Weighted cluster bounds for the attractive Hubbard model on a two-dimensional net with triangles, four-rings and four sites per cell at n = 3/4

Spin-½ electrons move on an infinite two-dimensional lattice with sites A, B, C and D in each cell. Each cell's bonds, with the far end's cell offset in brackets, are of five types:
  α: A–B, B–D
  β: A–D
  γ: B–B(0,1)
  δ: B–C(0,1), B–C(1,1)
  ζ: C–C(0,1)
Coordination numbers are 2 for A and D, 6 for B, and 4 for C.

  H = −Σ_bonds t T_ij + Σ_sites U d_i,

with T_ij = Σ_σ (c†_iσ c_jσ + h.c.), n_i = n_i↑ + n_i↓ and d_i = n_i↑ n_i↓. Here t = 1 and U = −8. There are n = 3/4 electrons per site, or 3 per cell, and e is the ground-state energy per site. How well do clusters of 2 to 8 sites, and stars, bound e from below?

Bounds are rounded outwards (lower ones down, upper ones up), and levels are rounded down unless marked “about”. Unless stated otherwise, gaps and percentages come from the printed numbers.

Single bonds. Sharing each site's terms equally among its bonds writes H − μ Σ n_i, with μ = −4.8, as a sum of two-site operators h.
  α, 2 per cell (1 = A, 2 = B): h = −T_12 − 4 d_1 − (4/3) d_2 + 2.4 n_1 + 0.8 n_2. With N = 0 to 4 electrons the lowest levels are 0, 1.6 − 0.2√41 ≥ 0.3193, −0.5866, 1 and 16/15.
  β, 1 per cell (1 = A, 2 = D): h = −T_12 − 4(d_1 + d_2) + 2.4(n_1 + n_2). The levels are 0, 1.4, 2.8 − 2√2 ≥ −0.0285, 2.2 and 1.6.
  γ, 1 per cell (1 = B, 2 = B): h = −T_12 − (4/3)(d_1 + d_2) + 0.8(n_1 + n_2). The levels are 0, −0.2, 14/15 − (2/3)√10 ≥ −1.1749, 1/15 and 8/15.
  δ, 2 per cell (1 = B, 2 = C): h = −T_12 − (4/3) d_1 − 2 d_2 + 0.8 n_1 + 1.2 n_2. The levels are 0, 1 − 0.2√26 ≥ −0.0199, −1.0024, 4/3 − (1/15)√229 ≥ 0.3244 and 2/3.
  ζ, 1 per cell (1 = C, 2 = C): h = −T_12 − 2(d_1 + d_2) + 1.2(n_1 + n_2). The levels are 0, 0.2, 1.4 − √5 ≥ −0.8361, 0.6 and 0.8.
A cell has ⟨Σ n_i⟩ = 3, so e ≥ [2 × (−0.5866) − 0.0285 − 1.1749 + 2 × (−1.0024) − 0.8361 − 4.8 × 3]/4 ≥ −4.9044.

Stars. Give each site its own terms, with μ = −4.1, and half of each of its bonds. Its neighbours then enter through a single orbital 2, with hopping ½√(Σt²).
  A and D: Σt² = 2 × 1², so h = −√0.5 T_12 − 8 d_1 + 4.1 n_1, with lowest levels 0, 2.05 − 0.15√209 ≥ −0.1186, −0.3689, 2.15 − 0.05√1721 ≥ 0.0757 and 0.2 for N = 0 to 4.
  B: Σt² = 6 × 1², so h = −√1.5 T_12 − 8 d_1 + 4.1 n_1, with lowest levels 0, 2.05 − 0.05√2281 ≥ −0.3380, −1.0693, 2.15 − 0.05√2121 ≥ −0.1528 and 0.2 for N = 0 to 4.
  C: Σt² = 4 × 1², so h = −T_12 − 8 d_1 + 4.1 n_1, with lowest levels 0, 2.05 − 0.05√2081 ≥ −0.2309, −0.7387, 2.15 − 0.05√1921 ≥ −0.0415 and 0.2 for N = 0 to 4.
So e ≥ [2 × (−0.3689) − 1.0693 − 0.7387 − 4.1 × 3]/4 ≥ −3.7115.

Upper bounds come from trial states. Uncorrelated sites, filled at random so as to minimize just the on-site terms, have energy −3. A Hartree–Fock state in a doubled cell (densities that differ by up to 1.88 on equivalent sites) gives e ≤ −3.3202. Separate strips holding 19/21 of the bonds, in matrix-product states of bond dimension 120, give e ≤ −3.4425. A gap is the distance from a lower bound to −3.4425, relative to the energy −3 + 3.4425 = 0.4425 gained over the uncorrelated sites.

Anderson's clusters. Averaging a ground state over the lattice's symmetries keeps its energy and gives equivalent terms equal means. The equivalent sites are A ~ D. So if a cluster operator h has the same total coefficient, for each type of term, as one cell of H − μ Σ n_i, then 4e − 3μ = ⟨h⟩, which is at least the lowest level λ of h over all sectors of particle number and Sᶻ. Each bound has its own best μ, and a cluster's means refer to a mixture of the lowest states of h with the right density. Several clusters (I, II, …) may share h, and then their λ add. In equal sharing, each of them counts once for every symmetric copy that it has per cell. The table gives the lower bound on e when each total is shared equally, and when the shares are optimized. Sites are named by position, so B10 is site B of cell (1,0).
row | sites | shape | bonds | largest sector | equal weights | optimized | gap | seconds
(a) | A00 B00 D00; B00 C00 C01; A00 B00 B01 | triangle; path; path | 2α 1β; 1δ 1ζ; 1α 1γ | 9 | −4.4458 | −4.1885 | 169% | 0.3
(b) | A00 B00 D00 B01; B00 B01 C01 C02 | triangle, one dangling site; 4-ring | 2α 1β 1γ; 1γ 2δ 1ζ | 36 | −3.9504 | −3.9005 | 104% | 0.2
(c) | A00 B00 D00 C01; B00 B01 C01 C02 | triangle, one dangling site; 4-ring | 2α 1β 1δ; 1γ 2δ 1ζ | 36 | −3.9648 | −3.9057 | 105% | 0.2
(d) | A00 B00 D00 B01 C01; A00 B00 C00 D00 C01 | triangle, two dangling sites; triangle, two dangling sites | 2α 1β 1γ 1δ; 2α 1β 1δ 1ζ | 100 | −4.0159 | −3.8889 | 101% | 0.6
(e) | A00 B00 D00 B01 C01 C02 | triangle, 4-ring | 2α 1β 1γ 2δ 1ζ | 400 | −3.7770 | −3.7337 | 66% | 0.5
(f) | A00 B00 D00 A01 B01 C01 C02 | triangle, 4-ring, one dangling site | 3α 1β 1γ 2δ 1ζ | 1225 | −3.7868 | −3.7322 | 65% | 1
(g) | A00 B00 D00 B01 C01 C02 C11 | triangle, 4-ring, one dangling site | 2α 1β 1γ 3δ 1ζ | 1225 | −3.7925 | −3.6931 | 57% | 1
(h) | A00 B00 D00 A01 B01 C01 D01 C02 | two triangles, 4-ring | 4α 2β 1γ 2δ 1ζ | 4900 | −3.7240 | −3.7240 | 64% | 2
(i) | B00 A01 B01 C01 D01 B02 C02 C12 | triangle, 4-ring, two dangling sites | 2α 1β 2γ 3δ 1ζ | 4900 | −3.8111 | −3.6474 | 46% | 13
With equal weights (d), (f), (g) and (i) each lose to some smaller cluster. Optimized, (g) with 7 sites beats every equal-weight row. At equal size, optimized (i) beats (h) despite having fewer bonds.

Number the sites as listed, from 1. Row (a) has bonds α 12 23, β 13 in I, δ 13, ζ 23 in II and α 12, γ 23 in III. Its optimized weights, at μ = −4.37, round to
  h on I = −0.74(T_12 + T_23)/2 − T_13 − 11.44(d_1 + d_3)/2 + 0.67 d_2 + 6.34(n_1 + n_3)/2 − 0.3 n_2.
  h on II = −2 T_13 − T_23 − 3.1 d_1 + 0.13 d_2 − 8.13 d_3 + 1.88 n_1 − 0.12 n_2 + 4.49 n_3.
  h on III = −1.26 T_12 − T_23 − 4.56 d_1 − 6.18 d_2 + 0.61 d_3 + 2.4 n_1 + 3.22 n_2 − 0.43 n_3.
With 0, 1, 2, … electrons the lowest levels are about 0.00, −0.406, −0.402, −0.403, 0.03, 0.87, 1.31 on I; 0.00, −0.43, −1.758, −1.754, −1.753, 0.86, 1.40 on II; 0.00, −0.72, −1.483, −1.487, −1.497, −0.28, 0.25 on III. The proved minima give e ≥ [−0.4063 − 1.7581 − 1.4969 − 4.37 × 3]/4 ≥ −4.1929. A separate certificate, not shown, has less rounded coefficients, and its own minima over all particle numbers give −4.1885.

Row (d) has bonds α 12 23, β 13, γ 24, δ 25 in I and α 12 24, β 14, δ 25, ζ 35 in II. Its optimized weights, at μ = −4.24, round to
  h on I = −1.96(T_12 + T_23)/2 − T_13 − T_24 − 1.15 T_25 − 16(d_1 + d_3)/2 − 8.04 d_2 + 0.27 d_4 − 0.76 d_5 + 8.48(n_1 + n_3)/2 + 4.25 n_2 − 0.13 n_4 + 0.39 n_5.
  h on II = −0.04(T_12 + T_24)/2 − 0.85 T_25 − T_35 − 0.23 d_2 − 1.15 d_3 − 6.09 d_5 + 0.12 n_2 + 0.62 n_3 + 3.23 n_5.
The levels are about 0.00, −0.50, −1.709, −1.704, −1.716, −1.721, −1.718, −0.73, −0.73, 0.91, 1.45 on I; 0.00, −0.21, −1.112, −1.115, −1.122, −1.122, −1.122, −1.109, −1.105, 0.20, 0.47 on II. The proved minima give e ≥ [−1.7208 − 1.1222 − 4.24 × 3]/4 ≥ −3.8908. A separate certificate with less rounded coefficients gives −3.8889.

Row (e) has bonds α 12 23, β 13, γ 24, δ 25 46, ζ 56. Its optimized weights, at μ = −4.14, round to
  h = −2(T_12 + T_23)/2 − T_13 − T_24 − 1.51 T_25 − 0.49 T_46 − T_56 − 16(d_1 + d_3)/2 − 8.32 d_2 + 0.32 d_4 − 5.17 d_5 − 2.83 d_6 + 8.28(n_1 + n_3)/2 + 4.29 n_2 − 0.15 n_4 + 2.68 n_5 + 1.46 n_6.
The levels are about 0.00, −0.64, −2.05, −2.05, −2.513, −2.515, −2.517, −2.11, −2.04, −1.27, −1.21, 0.44, 1.12. The proved minimum gives e ≥ [−2.5169 − 4.14 × 3]/4 ≥ −3.7343. A separate certificate with less rounded coefficients gives −3.7337.

Row (g) has bonds α 12 23, β 13, γ 24, δ 25 27 46, ζ 56. In its certificate, at μ = −4.22, h is the sum over rows of the coefficient times the average of the operators.
operators | equal share | mean at equal shares (uncertified) | optimized coefficient, rounded
T_ij on δ bonds, total −2:
  T_25 | 1/3 | 0.32 | −1.09
  T_27 | 1/3 | 0.63 | −0.43
  T_46 | 1/3 | 0.44 | −0.48
d_i on B, total −8:
  d_2 | 1/2 | 0.37 | −7.91
  d_4 | 1/2 | 0.30 | −0.09
d_i on C, total −8:
  d_5 | 1/3 | 0.35 | −4.47
  d_6 | 1/3 | 0.40 | −3.56
  d_7 | 1/3 | 0.37 | 0.03
n_i on B, total 4.22:
  n_2 | 1/2 | 0.97 | 4.15
  n_4 | 1/2 | 0.70 | 0.07
n_i on C, total 4.22:
  n_5 | 1/3 | 0.91 | 2.35
  n_6 | 1/3 | 1.03 | 1.88
  n_7 | 1/3 | 0.81 | −0.01
The terms that leave no choice add −2(T_12 + T_23)/2 − T_13 − T_24 − T_56 − 16(d_1 + d_3)/2 + 8.44(n_1 + n_3)/2.
The levels are about 0.00, −0.44, −1.68, −1.71, −2.111, −2.112, −2.113, −2.104, −2.095, −1.39, −1.35, −0.40, −0.36, 1.24, 1.76. The proved minimum gives e ≥ [−2.1128 − 4.22 × 3]/4 = −3.6932. A separate certificate with less rounded coefficients gives −3.6931. Equal weights let ⟨T_27⟩ exceed ⟨T_25⟩ by 0.31, and the optimum brings both to about 0.47.

Reweighting (g) gains 0.0994, or 28% of its gap at equal weights. By the unrounded bounds of separate runs, reweighting only T_ij gives 6% of that gain, only n_i gives 4% and only d_i gives 1%. Reweighting all but T_ij gives 79%, all but n_i gives 6% and all but d_i gives 9%.

The gap 0.2506 of (g) splits among the terms of H by the difference of their uncertified means:
term | coefficient per site | mean in the bound | in the best trial state | part of the gap
T_ij on α bonds | −0.5 | 0.613 | 0.679 | −0.033
T_ij on β bonds | −0.25 | 0.665 | 0.686 | −0.005
T_ij on γ bonds | −0.25 | 0.871 | 0.215 | 0.164
T_ij on δ bonds | −0.5 | 0.471 | 0.358 | 0.057
T_ij on ζ bonds | −0.25 | 1.183 | 0.398 | 0.196
d_i on A and D | −4 | 0.271 | 0.282 | −0.044
d_i on B | −2 | 0.315 | 0.343 | −0.056
d_i on C | −2 | 0.379 | 0.393 | −0.028

Result: −3.6474 ≤ e ≤ −3.4425, a gap of 46%. The lower bound comes from row (i), by a separate certificate that is not shown. The best mean-field energy found, −3.3202, is too high by 0.1223 to 0.3272.